A lower bound worked in full for H₂BOH⁺, (3e, 3o)

The model geometry is planar C2v, with these bond lengths in Å: B–O 1.25; B–H1, B–H2 1.27; O–H3 0.97. Angles: B–O–H3 180°, H1–B–O 131°. H is the Coulomb Hamiltonian of 3 electrons in the 3 natural orbitals of a ²B₂ CASSCF/cc-pVDZ solution, with 6 inner orbitals (5 a₁, 1 b₂) kept full.

Orbitals (C2v labels; main atomic weights):
1 (b₁): π(B–O); O 2p 85%, B 2p 14%
2 (b₂): σ(B–H); H1/H2 1s 57%, B 2p 27%
3 (b₁): π*(B–O); B 2p 60%, O 2p 11%, non-valence 29%

With E_pq = Σ_σ a†_pσ a_qσ, and leaving out the constant energy of the nuclei and inner orbitals, H = Σ h_pq E_pq + ½ Σ (pq|rs)(E_pq E_rs − δ_qr E_ps). The integrals below, rounded to whole millihartrees (mEh), define this finite model, whose lower bounds say nothing about the continuum. Those not related to them by permutation symmetry are zero.
h₁₁ = −1854, h₂₂ = −1393, h₃₃ = −1025, h₁₃ = 197
(11|11) = 683, (22|22) = 447, (33|33) = 563, (11|22) = 318, (11|33) = 589, (22|33) = 342
(12|12) = 5, (13|13) = 162, (23|23) = 6
(11|13) = −189, (12|23) = −1, (13|22) = −2, (13|33) = −130

Enclose its lowest doublet energy E by a trial state and a certificate short enough to check.

Energy bounds are rounded outwards (lower ones down, upper ones up), and floors on eigenvalues and the certificate's constant are rounded down. Gaps come from the printed energies.

The determinant Φ with occupations |210⟩ has E₀ = 2h₁₁ + h₂₂ + (11|11) + 2(11|22) − (12|12) = −3787. These orthogonal functions have its spin:
E₃₁²Φ/2, with coupling to Φ (13|13) = 162, lies −2h₁₁ + 2h₃₃ − (11|11) + (33|33) − 2(11|22) + 2(22|33) + (12|12) − (23|23) = 1585 above it
On Φ and these, H − E₀ has the lower triangle [0; 162, 1585]. The coefficients 1, −0.1 give E ≤ −3787 − 16.55/1.01 ≤ −3803.38. Full CI, which is numerically exact, gives E ≤ −3803.391, so the correlation energy E₀ − E is 16.391 mEh.

On 3 electrons, H is a sum over pairs of K = (h + h′)/2 + v, where h and h′ act on the pair's two electrons and v is their repulsion. A doublet has on average 1.5 singlet and 1.5 triplet pairs. Each costs at least K's lowest eigenvalue for its spin (the D condition). The normalized pair 11 has 2×(−1854)/2 + 683 = −1171.0, and 12 has (−1854 − 1393)/2 + 318 ± 5. Here are K's blocks, as rounded lower triangles, each with a floor on its eigenvalues that was proved by exact elimination.
Singlet 11, 13, 22, 33: [−1171.0; −128.0, −688.5; 5.0, −1.4, −946.0; 162.0, −44.5, 6.0, −462.0] ≥ −1231.3
Singlet 12, 23: [−1300.5; 95.5, −861.0] ≥ −1320.4
Triplet 12, 23: [−1310.5; −97.5, −873.0] ≥ −1331.3
Triplet 13: −1012.5
So E ≥ −1.5×1320.4 − 1.5×1331.3 ≥ −3977.6, a gap of 1063% of the correlation energy.

Holes give the Q condition. The full shell has the Fock elements F₁₁ = −1854 + 683 + 2×318 − 5 + 2×589 − 162 = 476, F₂₂ = −1393 + 447 + 2×318 − 5 + 2×342 − 6 = 363, F₃₃ = −1025 + 563 + 2×589 − 162 + 2×342 − 6 = 1232 and F₁₃ = −125, and the energy tr(h + F) = −2201. Its 3 holes have −F for h and the same repulsion, and form 1.5 singlet and 1.5 triplet pairs.
Singlet 11, 13, 22, 33: [207.0; −178.9, −103.0; 5.0, −1.4, 84.0; 162.0, −95.5, 6.0, −669.0] ≥ −705.0
Singlet 12, 23: [−96.5; 59.5, −449.5] ≥ −459.3
Triplet 12, 23: [−106.5; −61.5, −461.5] ≥ −471.9
Triplet 13: −427.0
So E ≥ −2201 − 1.5×705.0 − 1.5×471.9 ≥ −3966.4, a gap of 995%.

Subtracting squares first does better. Let γ_pq = ⟨E_pq⟩ and Γ_pq,rs = Σ_στ ⟨a†_pσ a†_qτ a_sτ a_rσ⟩ = Γ_qp,sr = Γ_rs,pq in a real state, so that ⟨H⟩ = Σ h_pq γ_pq + ½ Σ (pr|qs) Γ_pq,rs. ‖B‖² is ⟨B†B⟩ summed over any spin components, P†_pq = a†_p↑a†_q↓ + a†_q↑a†_p↓ (one term if p = q), and σ_pq = a†_p σ a_q with Pauli's matrices.
s₁ = ‖P†₁₁ − 0.52P†₁₃ + 0.1P†₃₃‖² = 1.5508 − 1.2704γ₁₁ − 0.2804γ₃₃ + 1.144γ₁₃ + 0.5Γ₁₁,₁₁ + 0.2704Γ₁₃,₁₃ + 0.2704Γ₁₃,₃₁ + 0.005Γ₃₃,₃₃ − 1.04Γ₁₁,₁₃ + 0.1Γ₁₁,₃₃ − 0.104Γ₁₃,₃₃
s₂ = ‖σ₁₃ − 0.1σ₃₁‖² = 0.03γ₁₁ + 3γ₃₃ − 2.02Γ₁₃,₁₃ − 1.01Γ₁₃,₃₁ + 0.6Γ₁₁,₃₃

In ⟨H⟩ − 340.8s₁ − 174.9s₂, these coefficients change:
constant: −1.5508×340.8 ≥ −528.52
γ₁₁: −1854 + 1.2704×340.8 − 0.03×174.9 ≈ −1426.29
γ₃₃: −1025 + 0.2804×340.8 − 3×174.9 ≈ −1454.14
γ₁₃: 394 − 1.144×340.8 ≈ 4.12
Γ₁₁,₁₁: 341.5 − 0.5×340.8 = 171.1
Γ₁₃,₁₃: 589 − 0.2704×340.8 + 2.02×174.9 ≈ 850.15
Γ₁₃,₃₁: 162 − 0.2704×340.8 + 1.01×174.9 ≈ 246.5
Γ₃₃,₃₃: 281.5 − 0.005×340.8 ≈ 279.8
Γ₁₁,₁₃: −378 + 1.04×340.8 ≈ −23.57
Γ₁₁,₃₃: 162 − 0.1×340.8 − 0.6×174.9 = 22.98
Γ₁₃,₃₃: −260 + 0.104×340.8 ≈ −224.56
Sharing each, unrounded, among its equal moments gives new integrals, and a new K.
Singlet 11, 13, 22, 33: [−1084.09; −15.21, −343.57; 5.00, −1.41, −946.00; 22.98, −157.33, 6.00, −894.55] ≥ −1086.99
Singlet 12, 23: [−1086.65; −1.97, −1075.57] ≥ −1086.99
Triplet 12, 23: [−1096.65; −0.03, −1087.57] ≥ −1096.66
Triplet 13: at least −836.57
So E ≥ −528.52 − 1.5×1086.99 − 1.5×1096.66 ≥ −3804.00, a gap of 3.7%, and with the short trial state −3804.00 ≤ E ≤ −3803.38.

What each square buys, with the weights optimized afresh each time:
square | E ≥ with those up to it | E ≥ with all but it
s₁ | −3815.6 | −3977.4
s₂ | −3804.0 | −3815.6

A semidefinite program over all squares of aa, a†a† and a†a (DQG) certifies −3803.393 (within 0.002 mEh).